Testing the correlations of four spins 1/2

Let Cᵢⱼ = 4⟨Sᵢ·Sⱼ⟩, with ħ = 1. Does any state have these values?
  (a) C₁₂ = −1.8, C₁₃ = −1.2, C₁₄ = 0, C₂₃ = −0.2, C₂₄ = −1.2, C₃₄ = −1.8
  (b) C₁₂ = −1, C₁₃ = −1.5, C₁₄ = −0.4, C₂₃ = −0.6, C₂₄ = −1.3, C₃₄ = −0.9
  (c) C₁₂ = 0, C₁₃ = 0, C₁₄ = −3, C₂₃ = −1.8, C₂₄ = 0.1, C₃₄ = −0.1
  (d) C₁₂ = −0.4, C₁₃ = −0.4, C₁₄ = −1.4, C₂₃ = −0.2, C₂₄ = −0.4, C₃₄ = −0.4

(a) Each lies in a pair's range, [−3, 1]. The total spin S of a group fixes Σ Sᵢ·Sⱼ over its pairs at [S(S+1) − Σ s(s+1)]/2, and two groups with largest spins a ≥ b have a scalar product of at least −b(a + 1). So sums of C have floors, which the tables test on each group of sites.

For three sites, the sum over all pairs is at least 4·(3/4 − 3·(3/4))/2, at S = 1/2. The sum from each site in turn to the rest, such as C₁₂ + C₁₃, is at least 4·(−1/2)·2.
sites | all pairs ≥ −3 | each site with the rest ≥ −4
1 2 3 | −3.2 | −3, −2, −1.4
1 2 4 | −3 | −1.8, −3, −1.2
1 3 4 | −3 | −1.2, −3, −1.8
2 3 4 | −3.2 | −1.4, −2, −3

So no state has them: C₁₂ + C₁₃ + C₂₃ = −1.8 − 1.2 − 0.2 = −3.2 is 6.7% beyond its floor, and is one of two sums in this table that fail.

(b) Each lies in a pair's range, [−3, 1].

sites | all pairs ≥ −3 | each site with the rest ≥ −4
1 2 3 | −3.1 | −2.5, −1.6, −2.1
1 2 4 | −2.7 | −1.4, −2.3, −1.7
1 3 4 | −2.8 | −1.9, −2.4, −1.3
2 3 4 | −2.8 | −1.9, −1.5, −2.2

So no state has them: C₁₂ + C₁₃ + C₂₃ = −1 − 1.5 − 0.6 = −3.1 is 3.3% beyond its floor.

(c) Each lies in a pair's range, [−3, 1].

sites | all pairs ≥ −3 | each site with the rest ≥ −4
1 2 3 | −1.8 | 0, −1.8, −1.8
1 2 4 | −2.9 | −3, 0.1, −2.9
1 3 4 | −3.1 | −3, −0.1, −3.1
2 3 4 | −1.8 | −1.7, −1.9, 0

So no state has them: C₁₃ + C₁₄ + C₃₄ = −3 − 0.1 = −3.1 is 3.3% beyond its floor.

(d) Each lies in a pair's range, [−3, 1].

sites | all pairs ≥ −3 | each site with the rest ≥ −4
1 2 3 | −1 | −0.8, −0.6, −0.6
1 2 4 | −2.2 | −1.8, −0.8, −1.8
1 3 4 | −2.2 | −1.8, −0.8, −1.8
2 3 4 | −1 | −0.6, −0.6, −0.8

For four sites, the sum over all pairs is at least 4·(0 − 4·(3/4))/2, at S = 0. The sum from each site in turn to the rest, such as C₁₂ + C₁₃ + C₁₄, is at least 4·(−1/2)·(5/2). The three ways of splitting them into two pairs give sums such as C₁₃ + C₁₄ + C₂₃ + C₂₄, of at least 4·(−1)·2.
sites | all pairs ≥ −6 | each site with the rest ≥ −5 | two against two ≥ −8
1 2 3 4 | −3.2 | −2.2, −1, −1, −2.2 | −2.4, −2.4, −1.6

All pass, which alone proves nothing. They belong to the mixture of 40% ↓₁↑₂↑₃↓₄, 30% (1,4)↑₂↓₃ and 30% (1,4)↓₂↑₃, where (i,j) is a singlet and an arrow a fully polarized spin.